Frustrating spins 5/2 on a strip of 3 edge-sharing triangles

All 5 sites have spin s = 5/2. H = Σ J Sᵢ·Sⱼ over 7 bonds:
J = 3 on 1–3, 3–5
J = 1 on 2–3, 3–4
J = x on 1–2, 2–4, 4–5
As x rises from 0, bound the first point x* at which the ground state's total spin changes.

Bounds are rounded outwards (lower ones down, upper ones up), and the intercepts and slopes of the states' lines are rounded up. Percentages come from the printed bounds.

Write H = A + xB. For x ≤ 0, Lieb–Mattis applies to the sublattices {1,2,4,5} and {3}, of spins 4×5/2 = 10 and 5/2, so S = 15/2. Let E be the lowest energy with S = 15/2, and F that of the other 12 sectors. Certified diagonalization (<0.1 s) gives, at x = 0:
S | multiplets | energy ≥ | slope ⟨B⟩ ≤
7/2 | 120 | −47.113 | −5.354
9/2 | 115 | −49.292 | −0.925
11/2 | 100 | −51.520 | 4.523
13/2 | 79 | −53.786 | 10.985
15/2 | 56 | −56.080 | 18.457
17/2 | 35 | −39.895 | 18.256
19/2 | 20 | −21.309 | 18.179
21/2 | 10 | −0.198 | 18.238
The 5 sectors left out have energy ≥ −45.001.

Split B into solvable pieces, with S(…) summing spins:
  0.5 S₂·S(1,4) ≥ −0.5×(5/2)×(5 + 1) = −7.5; likewise S₄·S(2,5)
  0.5 S₁·S₂ ≥ −0.5×(5/2)×(5/2 + 1) = −4.375; likewise S₄·S₅
Pairs in several pieces get their full J: 2×0.5 = 1 on 1–2, 2–4 (and pairs equivalent by symmetry). So B ≥ −2×7.5 − 2×4.375 = −23.75. By Weyl, F ≥ −53.786 − 23.75x while E's state at x = 0 gives E ≤ −56.079 + 18.457x, so x* ≥ 2.293/42.207 ≥ 0.0543.

E and F are concave, so they lie above their chords and below their states' lines ⟨A⟩ + x⟨B⟩. The spin holds while one of E's lines is under F's chords, and has changed once one of F's lines is under E's chords. A coarse scan first finds the spin changed at x = 0.5, so start there.
x = 0.5: E ≥ −46.876 with line −56.051 + 18.352x, and F ≥ −50.334 (S = 7/2) with line −46.695 − 7.276x.
  −56.079 + 18.457x minus F's chord is −2.293 at 0 and 3.4835 at 0.5, so x* ≥ 0.5×2.293/5.7765 ≥ 0.19.
  S = 13/2's line from x = 0, −53.785 + 10.985x, minus E's chord is 2.295 at 0 and −1.4165 at 0.5, so x* ≤ 0.5×2.295/3.7115 ≤ 0.31.
x = 0.25: E ≥ −51.472 with line −56.073 + 18.411x, and F ≥ −51.1 (S = 13/2) with line −53.735 + 10.542x.
  [0, 0.25] is safe: at worst, at 0.25, −51.470 < −51.100.
  −56.073 + 18.411x minus F's chord is −0.37025 at 0.25 and 3.4665 at 0.5, so x* ≥ 0.25 + 0.25×0.37025/3.83675 ≥ 0.274.
  −53.735 + 10.542x minus E's chord is 0.3725 at 0.25 and −1.588 at 0.5, so x* ≤ 0.25 + 0.25×0.3725/1.9605 ≤ 0.298.
x = 0.31: E ≥ −50.3671 with line −56.0701 + 18.3974x, and F ≥ −50.4697 (S = 13/2) with line −53.7144 + 10.4672x.
  −56.0701 + 18.3974x minus F's chord is −0.37075 at 0.25 and 0.102794 at 0.31, so x* ≥ 0.25 + 0.06×0.37075/0.473544 ≥ 0.2969.
  −53.7144 + 10.4672x minus E's chord is 0.3744 at 0.25 and −0.102468 at 0.31, so x* ≤ 0.25 + 0.06×0.3744/0.476868 ≤ 0.2972.

So 0.2969 ≤ x* ≤ 0.2972. The width is 0.10% of the lower end, and Weyl's bound reached 18% of that end. To first order in x, S = 13/2 would cross at (−53.786 + 56.08)/(18.457 − 10.985) ≈ 0.307. Classical spins start to cant near 0.321. Further diagonalization finds a ground state with S = 13/2 at x = 0.298; S = 7/2 at x = 0.5; S = 3/2 at x = 1 and 1.5; S = 1/2 at x = 2, 3, 5 and 10.